Electron capture from hydrogen (n = 2) into Na¹⁰⁺ (n = 15)

An electron in ℝ³ has H = −½Δ − 11/r_A − 1/r_B in atomic units, with A and B fixed R apart. In ξ = (r_A+r_B)/R and η = (r_B−r_A)/R, the level 15rσ of NaH¹¹⁺ has axial angular momentum m = 0, one node in ξ and 13 nodes in η, and 16tσ has one more in η (the names are those of the united atom). How close do their energies E come for 50 ≤ R ≤ 80?

Bounds are rounded outwards (lower ones down, upper ones up). Percentages and the tables' bounds on the gap come from the printed numbers.

A's n = 15 parabolic state with n₁ = 1, n₂ = 13 has E ≈ −0.2689 − 1/R − 270/(11R²) − 595.0/R³, and B's n = 2 state with n₂ = 0 has E ≈ −1/8 − 11/R + 33/R² − 66/R³. To order 1/R these uncertified curves meet at 10/(259/1800) = 69.5, and with all their terms at 62.1. Their combinations have 13 + 0 = 13 or 14 nodes in η.

With E = −2p²/R², 2r_Ar_B(H−E) is the sum of X = −∂(ξ²−1)∂ + p²(ξ²−1) − 12Rξ on ξ > 1 and Y = −∂(1−η²)∂ + p²(1−η²) − 10Rη on |η| < 1. Both levels use X's second eigenvalue α, with Y's 14th or 15th β. Those never coincide, so 15rσ and 16tσ can't cross. As α + β grows with p and vanishes at a level, the level is above a trial energy exactly when α + β > 0 there. On Laguerre and Legendre series, X and Y are diagonal plus a sum of squares. Dropping the squares beyond a cut gives exact floors under α and β, and zeroing the coefficients beyond it gives ceilings.
At R = 61.543 and p = 23.6705, 15rσ has α ≤ −645.507 and β ≤ 645.503, so α + β ≤ −0.004, and 16tσ has α ≥ −645.508 and β ≥ 645.518, so α + β ≥ 0.01. In Y, 560.3(1−η²) − 615.4η crests at η = −0.55 with the value 729.3, 83.8 above 15rσ's β ≈ 645.5, so the electron has to tunnel from B to A.

At 61.543, cuts at N Laguerre and L Legendre terms give:
N | L | 15rσ | 16tσ | apart by at least | time
4 | 32 | [−0.441, −0.295] | [−0.378, −0.279] | overlap | 30 ms
4 | 35 | [−0.311, −0.295] | [−0.307, −0.290] | overlap | 30 ms
5 | 38 | [−0.2976, −0.2958] | [−0.2961, −0.2953] | overlap | 30 ms
5 | 41 | [−0.29602, −0.29585] | [−0.29596, −0.29583] | overlap | 40 ms
6 | 45 | [−0.2958673, −0.2958654] | [−0.2958511, −0.2958492] | 0.0000143 | 40 ms
7 | 45 | [−0.2958657, −0.2958655] | [−0.2958495, −0.2958493] | 0.000016 | 40 ms

From 50 to 80 the two trade places. The last column has each one's probability (uncertified) of being on B's side of the crest in Y's potential.
R | 15rσ | 16tσ | gap ≤ | on B
50 | [−0.334, −0.333] | [−0.309, −0.308] | 0.026 | >0.99, 0.02
61.52 | [−0.295921, −0.295920] | [−0.295874, −0.295873] | 4.8×10⁻⁵ | 0.97, 0.03
61.535 | [−0.295883, −0.295882] | [−0.295861, −0.295860] | 2.3×10⁻⁵ | 0.84, 0.16
61.543 | [−0.29586556, −0.29586555] | [−0.29584939, −0.29584938] | 1.62×10⁻⁵ | 0.48, 0.52
61.55 | [−0.295857, −0.295856] | [−0.295835, −0.295834] | 2.3×10⁻⁵ | 0.17, 0.83
61.56 | [−0.295848, −0.295847] | [−0.295810, −0.295809] | 3.9×10⁻⁵ | 0.05, 0.95
80 | [−0.287, −0.286] | [−0.258, −0.257] | 0.030 | <0.01, >0.99

A table says nothing between its rows, but the product RE falls as R grows, by the virial theorem. So on a stretch [x, y] the gap is at least (y × 16tσ's floor at y − x × 15rσ's ceiling at x)/y. For instance,
on [72.9, 80], (72.9×0.289 − 80×0.258)/80 ≥ 0.00535;
on [68.6, 72.9], (68.6×0.291 − 72.9×0.271)/72.9 ≥ 0.00283;
on [65.9, 68.6], (65.9×0.293 − 68.6×0.279)/68.6 ≥ 0.00246;
on [61.5439, 61.5455], (61.5439×0.295864 − 61.5455×0.2958447)/61.5455 ≥ 1.16×10⁻⁵;
on [61.5424, 61.5439], (61.5424×0.2958665 − 61.5439×0.2958478)/61.5439 ≥ 1.14×10⁻⁵;
on [61.5408, 61.5424], (61.5408×0.2958695 − 61.5424×0.2958505)/61.5424 ≥ 1.13×10⁻⁵;
on [52, 55.9], (52×0.325 − 55.9×0.301)/55.9 ≥ 0.00132;
on [50, 52], (50×0.333 − 52×0.306)/52 ≥ 0.0141.
41 stretches prove a gap of at least 1.00×10⁻⁵, 62 stretches (2.8 s) prove 1.50×10⁻⁵, and 100 stretches (4.4 s) prove 1.59×10⁻⁵. So the least gap is in [1.59×10⁻⁵, 1.62×10⁻⁵], which fixes it to 1.9%; its top end is 0.013% of hydrogen's n = 2 binding energy.

The slopes of the two series differ by 10/R² − 115/R³ − 1587/R⁴ = 0.00204 at R = 61.5. With that, Landau–Zener theory (no bound) gives even odds of capture in one passage at the radial speed π(1.62×10⁻⁵)²/(2 ln 2 × 0.00204) = 2.9×10⁻⁷.